A trion with unlike holes: a lower bound from the local energy, built term by term

Particles 1, 2 and 3 move with masses 4, 5 and 1 and charges 1, 1 and −1, and their centre of mass is at rest. The distances of 1 and 2 from 3 are a and b, and from each other u. Throughout, ∇² stands for Σ∇ᵢ²/mᵢ and ∇f·∇g for Σ∇ᵢf·∇ᵢg/mᵢ, summed over the moving particles. E is the ground-state energy. In units with ħ = 1, in which the Coulomb energy of unit charges at unit distance is 1,
  H = −∇²/2 + V, with V = −1/a − 1/b + 1/u.
A large variational calculation gives E ≈ −0.44092 (computed), and the continuum starts at −5/12. The task is to prove a lower bound without a basis set.

The configurations are |a − b| ≤ u ≤ a + b. The cosines of the triangle's angles at 1, 2 and 3 are c₁ = (a² + u² − b²)/(2au), c₂ = (b² + u² − a²)/(2bu) and c = (a² + b² − u²)/(2ab). The lowest state is unique and has no nodes, so it is a function of a, b and u. With Δ = ∇²,
  |∇a|² = 5/4, |∇b|² = 6/5, |∇u|² = 9/20, ∇a·∇b = c, ∇a·∇u = c₁/4, ∇b·∇u = c₂/5, Δa = 5/(2a), Δb = 12/(5b), Δu = 9/(10u).

The local energy of φ = exp(−S) is
  W = Hφ/φ = V + ΔS/2 − |∇S|²/2.
For any state ψ of this form, integration by parts gives ⟨ψ|H − W|ψ⟩ = ∫|∇ψ − ψ∇φ/φ|²/2 ≥ 0, so E ≥ inf W (Barta's inequality). Here S must be finite inside the region. It may have cusps, but no kink across a surface, which would add a delta function to W. W is concave in the coefficients of S, so optimizing them is a convex problem with one constraint for each configuration, and only a few constraints are active. Adding a multiple of f to S changes W at the rate Δf/2 − ∇S·∇f. It can raise the best bound by at most its coefficient times the sum of these rates, weighted by the active constraints' Lagrange multipliers. Limits are for ε → 0⁺. Where W diverges, the constraint is that its leading coefficient is not negative, and the rates are those of that coefficient. The rates use the printed coefficients. Multipliers and optimized values are only computed. The multipliers add up to 1, apart from those where W diverges, and negligible ones are left out. “Proved” means that W ≥ the bound, with its denominators cleared, was verified rigorously for all configurations by Bernstein subdivision. Proved bounds are rounded down, and the gaps and their percentages come from the bounds and E as printed.

Start with S = αa + βb + γu, for which
  W = (5α − 4)/(4a) + (6β − 5)/(5b) + (9γ + 20)/(20u) − 5α²/8 − 3β²/5 − 9γ²/40 − αβc − αγc₁/4 − βγc₂/5.
With γ = 0, β = 0.84 and α = 0.8, E ≥ −1.5 is proved, which leaves a gap of 1.1 to the computed E.
At the optimum, the active constraints are:
  (1) a = 1/ε + 2, b = 2, u = 1/ε (particle 1 far away, in line on the same side of 3): W → −5α²/8 − αβ − αγ/4 − 3β²/5 + βγ/5 − 9γ²/40 + 3β/5 − 1/2, multiplier 0.5
  (2) a = 2, b = 1/ε + 2, u = 1/ε (particle 2 far away, in line on the same side of 3): W → −5α²/8 − αβ + αγ/4 − 3β²/5 − βγ/5 − 9γ²/40 + 5α/8 − 1/2, multiplier 0.5
  (3) a = 2 + ε, b = ε, u = 2 (particle 2 at 3, in line on the same side of 3): εW → 6β/5 − 1, multiplier 1.2
  (4) a = ε, b = 2 + ε, u = 2 (particle 1 at 3, in line on the same side of 3): εW → 5α/4 − 1, multiplier 1.2
Constraint (1) lies on a = 1/ε + ℓ, b = ℓ, u = 1/ε for some ℓ, where
  W → (6β − 5)/(5ℓ) − 5(α + 0.8β + 0.2γ)²/8 − (β − γ)²/5.

Each new term comes from a scan of simple ones, with constants sized from the variational wave function. Every candidate in turn is added, with all the coefficients roughly optimized, and one is picked by how much of the gap it closes, with a penalty for a long Δf. The other candidates shown are sampled afterwards, favouring those that gain, but leaving out any that beat it or nearly tie. Pairs of the candidates shown are tried too, though some may be skipped. A pair is kept only if it looks clearly better than those tried that include the term picked and have no tiny coefficient. The search also tries dropping a term that it added earlier, or changing any constant in it. These tries are reported only when they are adopted.

Round 1. About 180 candidates are tried for a term δf, including these:
  f = au/(a + b + u), Δf = 9a/(10u(a + b + u)) + 5u/(2a(a + b + u)) + c₁/(2(a + b + u)) − a(18 + 5c₁ + 4c₂)/(10(a + b + u)²) − 12au/(5b(a + b + u)²) − u(10 + 4c + c₁)/(2(a + b + u)²) + au(29 + 20c + 5c₁ + 4c₂)/(5(a + b + u)³).
  f = a²/(b + u), Δf = 15/(2(b + u)) − 12a²/(5b(b + u)²) − 9a²/(10u(b + u)²) − a(4c + c₁)/(b + u)² + a²(33 + 8c₂)/(10(b + u)³).
  f = a²/(10 + a), Δf = 15/(2(10 + a)) − 15a/(2(10 + a)²) + 5a²/(2(10 + a)³).
  f = ab/(a + b), Δf = (24a⁴ + 20a³b + 20ab³ − 20abu² + 25b⁴)/(10ab(a + b)³).
With all the coefficients optimized again:
  f | rates at (1), (2), (3), (4) | weighted sum | best δ | bound
  au/(a + b + u) | −0.166, −0.608, −0.3, 0.625 | 0.003 | no gain (meaning under about 1% of what is left to gain)
  a²/(b + u) | −2.4, 0, −1.2, 0 | −2.6 | −0.18 | −1.26
  a²/(10 + a) | −1.8, −0.30, 0, 0 | −1.1 | no gain
  ab/(a + b) | −1.2, −1.2, 1.2, 1.3 | 1.8 | 0.25 | −1.10
Keep ab/(a + b), so that S = αa + βb + γu + δab/(a + b).
With δ = 0.25, γ = 0.4, β = 0.6 and α = 0.56, E ≥ −1.13 is proved, which leaves a gap of 0.69.
At the optimum, the active constraints are:
  (1) a = 1/ε² + 1/ε, b = 1/ε, u = 1/ε² (both far away, in line on the same side of 3): W → −5α²/8 − αβ − αγ/4 − αδ − 3β²/5 + βγ/5 − 6βδ/5 − 9γ²/40 + γδ/5 − 3δ²/5, multiplier 1
  (2) a = 0.25ε, b = ε, u = 1.25ε (both at 3, in line on opposite sides of 3): the coefficient of 1/ε in W, multiplier 0.3
  (3) a = ε, b = 0.11ε, u = 1.11ε (both at 3, in line on opposite sides of 3): the coefficient of 1/ε in W, multiplier 0.1

Round 2. About 180 candidates are tried for a term ηf, including these:
  f = (u − a)²/(2 + a + u)², Δf = −5(u − a)/(a(2 + a + u)²) + 9(u − a)/(5u(2 + a + u)²) + (17 − 5c₁)/(5(2 + a + u)²) − 5(u − a)²/(a(2 + a + u)³) − 9(u − a)²/(5u(2 + a + u)³) + 32(u − a)/(5(2 + a + u)³) + 3(17 + 5c₁)(u − a)²/(5(2 + a + u)⁴).
  f = u²/(2 + a + b), Δf = 27/(10(2 + a + b)) − 5u²/(2a(2 + a + b)²) − 12u²/(5b(2 + a + b)²) − u(5c₁ + 4c₂)/(5(2 + a + b)²) + u²(49 + 40c)/(10(2 + a + b)³).
  f = 1/(10 + a + u), Δf = −5/(2a(10 + a + u)²) − 9/(10u(10 + a + u)²) + (17 + 5c₁)/(5(10 + a + u)³).
  f = a(b − u)/(20 + b + u).
  f = ln(2 + a + b), Δf = 5/(2a(2 + a + b)) + 12/(5b(2 + a + b)) − (49 + 40c)/(20(2 + a + b)²).
With all the coefficients optimized again:
  f | rates at (1), (2), (3) | weighted sum | best η | bound
  (u − a)²/(2 + a + u)² | 0, 0, 0 | 0 | no gain
  u²/(2 + a + b) | 2.9, 0, 0 | 2.9 | 0.082 | −0.99
  1/(10 + a + u) | 0, −0.054, −0.017 | −0.018 | −87 | −0.75
  a(b − u)/(20 + b + u) | −1.4, 0, 0 | −1.4 | no gain
  ln(2 + a + b) | 0, 3.1, 6.1 | 1.5 | 1.4 | −0.64
Keep ln(2 + a + b), so that S = αa + βb + γu + δab/(a + b) + η ln(2 + a + b).
With η = 1.4, δ = 0.9, γ = 0.4, β = 0.07 and α = 0.04, E ≥ −0.65 is proved, which leaves a gap of 0.21.
At the optimum, the active constraints are:
  (1) a = 1.04, b = 1.03, u = 1.77 (118° apart as seen from 3): multiplier 0.37
  (2) a = 4.05, b = 0.78, u = 3.27 (in line on the same side of 3): multiplier 0.33
  (3) a = 0.77, b = 4.09, u = 3.32 (in line on the same side of 3): multiplier 0.3

Round 3. About 170 candidates are tried for a term ζf, including these:
  f = ln(1 + u), Δf = 9/(10u(1 + u)) − 9/(20(1 + u)²).
  f = (a − b)²/(1 + u), Δf = 5(a − b)/(a(1 + u)) − 24(a − b)/(5b(1 + u)) + (49 − 40c)/(10(1 + u)) − 9(a − b)²/(10u(1 + u)²) + (4c₂ − 5c₁)(a − b)/(5(1 + u)²) + 9(a − b)²/(10(1 + u)³).
  f = a²/(3 + a + b + u), Δf = 15/(2(3 + a + b + u)) − 12a²/(5b(3 + a + b + u)²) − 9a²/(10u(3 + a + b + u)²) − a(15 + 8c + 2c₁)/(2(3 + a + b + u)²) + a²(29 + 20c + 5c₁ + 4c₂)/(5(3 + a + b + u)³).
  f = (a − b)²/(10 + u)², Δf = 5(a − b)/(a(10 + u)²) − 24(a − b)/(5b(10 + u)²) + (49 − 40c)/(10(10 + u)²) − 9(a − b)²/(5u(10 + u)³) + 2(4c₂ − 5c₁)(a − b)/(5(10 + u)³) + 27(a − b)²/(10(10 + u)⁴).
With all the coefficients optimized again:
  f | rates at (1), (2), (3) | weighted sum | best ζ | bound
  ln(1 + u) | −0.089, 0.0045, 0.015 | −0.027 | −0.88 | −0.628
  (a − b)²/(1 + u) | 1.2, −2.0, −2.1 | −0.85 | −0.18 | −0.533
  a²/(3 + a + b + u) | 0.32, −0.65, 0.14 | −0.054 | −0.19 | −0.634
  (a − b)²/(10 + u)² | 0.024, −0.048, −0.051 | −0.022 | −3.1 | −0.586
Keep (a − b)²/(1 + u), so that S = αa + βb + γu + δab/(a + b) + η ln(2 + a + b) + ζ(a − b)²/(1 + u).
With ζ = −0.18, η = 0.6, δ = 0.09, γ = 0.1, β = 0.45 and α = 0.41, E ≥ −0.536 is proved, which leaves a gap of 0.095.
At the optimum, the active constraints are:
  (1) a = 2.94, b = 0.95, u = 2.81 (73° apart as seen from 3): multiplier 0.65
  (2) a = 0.92, b = 2.94, u = 2.78 (71° apart as seen from 3): multiplier 0.3
  (3) a = 1/ε, b = 1/ε² + 1/ε, u = 1/ε² (both far away, in line on the same side of 3): multiplier 0.03
  (4) a = 1/ε², b = 1/ε, u = 1/ε² + 1/ε (both far away, in line on opposite sides of 3): multiplier 0.02
  (5) a = ε², b = ε + ε², u = ε (both at 3, in line on the same side of 3): ε²W → 5α/4 + 5δ/4 + 5η/8 − 1, multiplier 0.077

Round 4. About 170 candidates are tried for a term κf, including these:
  f = a²/(5 + b + u)², Δf = 15/(2(5 + b + u)²) − 24a²/(5b(5 + b + u)³) − 9a²/(5u(5 + b + u)³) − 2a(4c + c₁)/(5 + b + u)³ + 3a²(33 + 8c₂)/(10(5 + b + u)⁴).
  f = u²/(a + b), Δf = 27/(10(a + b)) − 5u²/(2a(a + b)²) − 12u²/(5b(a + b)²) − u(5c₁ + 4c₂)/(5(a + b)²) + u²(49 + 40c)/(10(a + b)³).
  f = ab/(5 + a + b)², Δf = 12a/(5b(5 + a + b)²) + 5b/(2a(5 + a + b)²) + 2c/(5 + a + b)² − 4a(12 + 5c)/(5(5 + a + b)³) − 2b(5 + 2c)/(5 + a + b)³ + 3ab(49 + 40c)/(10(5 + a + b)⁴).
  f = ab/(2 + a + b)², Δf = 12a/(5b(2 + a + b)²) + 5b/(2a(2 + a + b)²) + 2c/(2 + a + b)² − 4a(12 + 5c)/(5(2 + a + b)³) − 2b(5 + 2c)/(2 + a + b)³ + 3ab(49 + 40c)/(10(2 + a + b)⁴).
  f = ln(1 + b), Δf = 12/(5b(1 + b)) − 6/(5(1 + b)²).
With all the coefficients optimized again:
  f | rates at (1), (2), (3), (4), (5) | weighted sum | best κ | bound
  a²/(5 + b + u)² | −0.011, 0.015, 0, 0, 0 | −0.0027 | no gain
  u²/(a + b) | 0.47, 0.51, 2.3, −0.32, −1.3 | 0.42 | 0.080 | −0.509
  ab/(5 + a + b)² | −0.0036, −0.0016, 0, 0, 0 | −0.0028 | −1.6 | −0.531
  ab/(2 + a + b)² | −0.015, −0.012, 0, 0, 0 | −0.013 | −0.81 | −0.525
  ln(1 + b) | −0.047, −0.12, 0, 0, 0 | −0.067 | no gain
Keep u²/(a + b), so that S = αa + βb + γu + δab/(a + b) + η ln(2 + a + b) + ζ(a − b)²/(1 + u) + κu²/(a + b).
With κ = 0.08, ζ = −0.19, η = 0.76, δ = 0.07, γ = −0.06, β = 0.47 and α = 0.435, E ≥ −0.511 is proved, which leaves a gap of 0.070.

So far, S = 0.435a + 0.47b − 0.06u + 0.07ab/(a + b) + 0.76 ln(2 + a + b) − 0.19(a − b)²/(1 + u) + 0.08u²/(a + b)
gives E ≥ −0.511. The gap is 6.6% of the first one, and 290% of the binding energy. Optimized, all the terms give −0.509, and leaving out one that was added earlier would give:
  without ab/(a + b): −0.520
  without ln(2 + a + b): −1.07
  without (a − b)²/(1 + u): −0.627

The search went further. Those steps are left out, as each gained little or was not proved, but they did lead to a better bound. The best one proved is E ≥ −0.506, which leaves a gap of 0.065, and comes from
  S = 0.42a + 0.46b − 0.06u + 0.1ab/(a + b) + 0.8 ln(2 + a + b) − 0.18(a − b)²/(1 + u) + 0.08u²/(a + b) − 0.4ab/(2 + a + b)².